Magnetization steps of spins 1/2 on a sawtooth ring of 10 triangles

All 20 sites have spin s = 1/2. H = Σ J Sᵢ·Sⱼ over 30 bonds:
J = 3 on the path 1–2–…–20, 1–20
J = 1 on 1–3, 1–19, 3–5, 5–7, 7–9, 9–11, 11–13, 13–15, 15–17, 17–19
Bound the lowest energy E(S) of each total spin. With M the total Sᶻ, which M are provably the ground state's in H − hM?

Bounds on E(S) are rounded outwards (lower ones down, upper ones up). Gaps, steps and percentages come from the printed numbers.

The polarized state has E(10) = 20×0.75 + 10×0.25 = 17.5. A magnon Σ uᵢS⁻ᵢ lowers this by ε if εuᵢ = Σⱼ J sⱼ(uᵢ − uⱼ). Here Σⱼ J sⱼ is 4 on {1,3,5,7,9,11,13,15,17,19} and 3 on {2,4,6,8,10,12,14,16,18,20}, which leads to ε(ε − 3)(ε − 5)(ε − 6)(ε⁴ − (27/2)ε³ + (113/2)ε² − (285/4)ε + 225/16)²(ε⁴ − (29/2)ε³ + 71ε² − (525/4)ε + 1125/16)² = 0. The largest ε is 6. Magnons are bosons whose hard cores and SᶻSᶻ repulsion (J > 0) only raise the energy, so E(10 − k) ≥ 17.5 − 6k, and ε is the saturation field. A mode with this ε has u = 1 on {1,3,5,7,9,11,13,15,17,19} and −1 on {2,4,6,8,10,12,14,16,18,20}.

For S = 3, split H − 4M into solvable pieces and their symmetry images, whose minima add up to a lower bound. S(A) sums the spins on the sites A, and a ⊗ b → c gives the sizes of two spins and of their sum. M′ is a piece's own M:
  2 S₁·S₂ − 2M′ is least at 1/2 ⊗ 1/2 → 0: 2×(−0.75) − 2×0 = −1.5 [20 images]
  0.5 S(1,2,3)² is least at spin 1/2: 0.5×0.75 = 0.375 [10 images]
Bonds in several pieces get their full J: 2 + 1 = 3 on 1–2 (and bonds equivalent by symmetry). The pieces' fields total 2×2 = 4 on every site. Subtract the squares' s(s+1) terms, 11.25. The sum is −20×1.5 + 10×0.375 − 11.25 = −37.5, so at M = S, E(S) ≥ −37.5 + 4S.

A moment bound minimizes ⟨H⟩ requiring only ⟨O†O⟩ ≥ 0 for spin polynomials O of a given degree (at degree 3, scalars and vectors on connected sites), and that S² acts as S(S+1) in the moments used. From degree 2 it also uses two facts about a sector's lowest state: ⟨[H, Sᵢ·Sⱼ×Sₖ]⟩ = 0, and ⟨[O, [H, O]]⟩ ≥ 0 for O = Σ c Sᵢ·Sⱼ. At S = 3 the sizes are 15 (<0.1 s), 807 (4 s) and 1500 (6 s) moments. Certified bounds on E(S), with the pieces retuned for each S:
S | multiplets | magnons ≥ | pieces ≥ | degree 1 ≥ | degree 2 ≥ | degree 3 ≥ | trial ≤
9 | 19 | 11.500 | 11.000 | −10.501 | 11.127 | 11.465 | 11.500
8 | 170 | 5.500 | 4.500 | −15.901 | 4.662 | 5.368 | 5.533
7 | 950 | −0.500 | −2.000 | −20.701 | −1.395 | −0.549 | −0.348
6 | 3705 | −6.500 | −8.500 | −24.901 | −7.113 | −6.287 | −6.049
5 | 10,659 | −12.500 | −15.000 | −28.501 | −12.409 | −11.689 | −11.394
4 | 23,256 | −18.500 | −21.500 | −31.501 | −17.080 | −16.361 | −16.025
3 | 38,760 | −24.500 | −25.500 | −33.901 | −20.691 | −20.099 | −19.819
2 | 48,450 | −30.500 | −27.500 | −35.701 | −23.169 | −22.849 | −22.632
1 | 41,990 | −36.500 | −27.500 | −36.901 | −24.549 | −24.448 | −24.359
0 | 16,796 | −42.500 | −27.500 | −37.501 | −24.947 | −24.944 | −24.942

Relative to the spectrum's width, about 17.5 + 24.942 = 42.442, the worst gaps to the trial energies are 41% for magnons (at S = 0), 13% for pieces (at S = 3), 52% for degree 1 (at S = 9), 2.5% for degree 2 (at S = 6) and 0.79% for degree 3 (at S = 4).

M = S is lowest wherever its trial energy − hS is below the lower bound − hS′ of every other spin S′. That proves these steps below saturation:
  M = 0 between h = 0 and −24.448 + 24.942 = 0.494
  M = 1 between h = −24.359 + 24.944 = 0.585 and −22.849 + 24.359 = 1.51
  M = 2 between h = −22.632 + 24.448 = 1.816 and −20.099 + 22.632 = 2.533
  M = 3 between h = −19.819 + 22.849 = 3.03 and −16.361 + 19.819 = 3.458
  M = 4 between h = −16.025 + 20.099 = 4.074 and −11.689 + 16.025 = 4.336
  M = 5 between h = −11.394 + 16.361 = 4.967 and −6.287 + 11.394 = 5.107
The widest of these, at 1/10 of the full M, spans 15% of the saturation field. The table leaves M = 6, 7, 8 and 9 undecided.